Effective mass along ∇z from the ground state's density, in a base-centred orthorhombic lattice with space group Cmce

In the infinite continuum, H = −∇² + (∇²√ρ)/√ρ has ground state √ρ, where

ρ = 1 − 0.5 C₁ + 0.7 C₂
C₁ = cos x cos y cos z
C₂ = cos x sin y sin 2z

The coordinates are the phases of the reciprocal basis vectors, in which ∇² = ∂x² + 1.5∂y² + 2∂z². For small k along ∇z the lowest band is φ|k|². Bound φ = m/m*, which is also a mean-field condensate's superfluid fraction at this density.

Bounds are rounded outwards (lower ones down, upper ones up). Percentages come from the printed numbers.

For periodic u, the state √ρ exp(iκ(z + u)) has energy κ²J, where J = ⟨ρ|∇(z + u)|²⟩ is a mean over the cell. The best u is exact to order κ², so φ = min J/2. Subdividing the cell proves 0.21 ≤ ρ ≤ 1.79, so φ ≥ 0.21. By Cauchy–Schwarz, any conserved current also gives a lower bound. A uniform one gives φ ≥ 1/⟨1/ρ⟩ ≥ 0.88, and straight streamlines (Leggett) the mean of each line's harmonic mean, φ ≥ 0.89. At fixed z, ρ averages to 1, so no u(z) improves on φ ≤ 1.

Any u has a residual r = ∇·ρ∇(z + u), and correcting it would lower J by exactly ⟨r (−∇·ρ∇)⁻¹ r⟩. Replacing ρ there by its extremes puts the minimum between J − R/0.21 and J − R/1.79, where R = ⟨r (−∇²)⁻¹ r⟩. These 14 waves are needed, with −∇²f = tf:

wave | t | mean square
f₁ = cos x cos y sin z | 4.5 | 1/8
f₂ = cos x sin y cos 2z | 10.5 | 1/8
f₃ = sin 2y cos z | 8 | 1/4
f₄ = sin 2z | 8 | 1/2
f₅ = cos 2x sin 2y cos z | 12 | 1/8
f₆ = cos 2x sin 2z | 12 | 1/4
f₇ = cos 2y sin 2z | 14 | 1/4
f₈ = cos 2x cos 2y sin 2z | 18 | 1/8
f₉ = sin 2y cos 3z | 24 | 1/4
f₁₀ = cos 2x sin 2y cos 3z | 28 | 1/8
f₁₁ = sin 4z | 32 | 1/2
f₁₂ = cos 2x sin 4z | 36 | 1/4
f₁₃ = cos 2y sin 4z | 38 | 1/4
f₁₄ = cos 2x cos 2y sin 4z | 42 | 1/8

∇z·∇C₁ = −2 f₁ and ∇z·∇C₂ = 4 f₂. So u = 0 has r = f₁ + 2.8 f₂ and R = 1²×(1/8)/4.5 + 2.8²×(1/8)/10.5 ≈ 0.12111, giving 0.711 ≤ φ ≤ 0.967, which gains nothing from below. Next vary u in f₁ and f₂.

−∇·(C₁∇f₁) = (1/2) f₄ + (3/4) f₆ + (7/8) f₇ + (9/8) f₈
−∇·(C₂∇f₁) = (1/8) f₃ + (3/8) f₅ − (9/8) f₉ − (11/8) f₁₀
−∇·(C₁∇f₂) = (7/8) f₃ + (9/8) f₅ + (15/8) f₉ + (17/8) f₁₀
−∇·(C₂∇f₂) = 2 f₁₁ + (9/4) f₁₂ − (19/8) f₁₃ − (21/8) f₁₄

With coefficients c₁ and c₂, J = 2 − 0.25 c₁ − 0.7 c₂ + 0.5625 c₁² + 1.3125 c₂². Near its minimum, u = 0.22 f₁ + 0.27 f₂ has J ≈ 1.8789 and
r = 0.01 f₁ − 0.035 f₂ + 0.098875 f₃ + 0.055 f₄ + 0.094125 f₅ + 0.0825 f₆ + 0.09625 f₇ + 0.12375 f₈ + 0.426375 f₉ + 0.498625 f₁₀ − 0.378 f₁₁ − 0.42525 f₁₂ + 0.448875 f₁₃ + 0.496125 f₁₄.
Then R ≈ 0.00957 (its largest parts being 23% from f₁₁, 20% from f₉ and 14% from f₁₃), so 0.916 ≤ φ ≤ 0.937. The best u has the symmetry of ∇z·∇ρ, and all such waves up to a cutoff give:

symmetrized waves in u | J/2 ≤ | φ ≥ | φ ≤ | width/(1 − φ) | time
6 with t ≤ 10.5 | 0.940 | 0.917 | 0.937 | 30% | 4 ms
14 with t ≤ 18.5 | 0.939 | 0.918 | 0.937 | 29% | 0.9 ms
31 with t ≤ 32 | 0.9362 | 0.9265 | 0.9351 | 13% | 21 ms
70 with t ≤ 56.5 | 0.9341 | 0.9319 | 0.9339 | 3.0% | 2 ms
155 with t ≤ 96.5 | 0.93355 | 0.93317 | 0.93351 | 0.51% | 11 ms
349 with t ≤ 168 | 0.933451 | 0.933396 | 0.933444 | 0.072% | 38 ms
518 with t ≤ 220.5 | 0.933438 | 0.933424 | 0.933436 | 0.018% | 90 ms

So 1.071310 ≤ m*/m ≤ 1.071325. Second order in ρ − 1 gives 1 − 0.12111/2, which is provably too high, by about 9.0% of 1 − φ. Along ∇x, φ lies in [0.9866, 0.9867], so that direction is lighter. Along ∇y, φ lies in [0.9789, 0.9790], so that direction is lighter.

Changing the modulation gives:

ρ | second order | certified φ
1 − 0.25 C₁ + 0.35 C₂ | 0.9849 | [0.9845, 0.9846]
1 + 0.7 C₂ | 0.9533 | [0.9500, 0.9501]
1 − 0.5 C₁ | 0.9861 | [0.9857, 0.9858]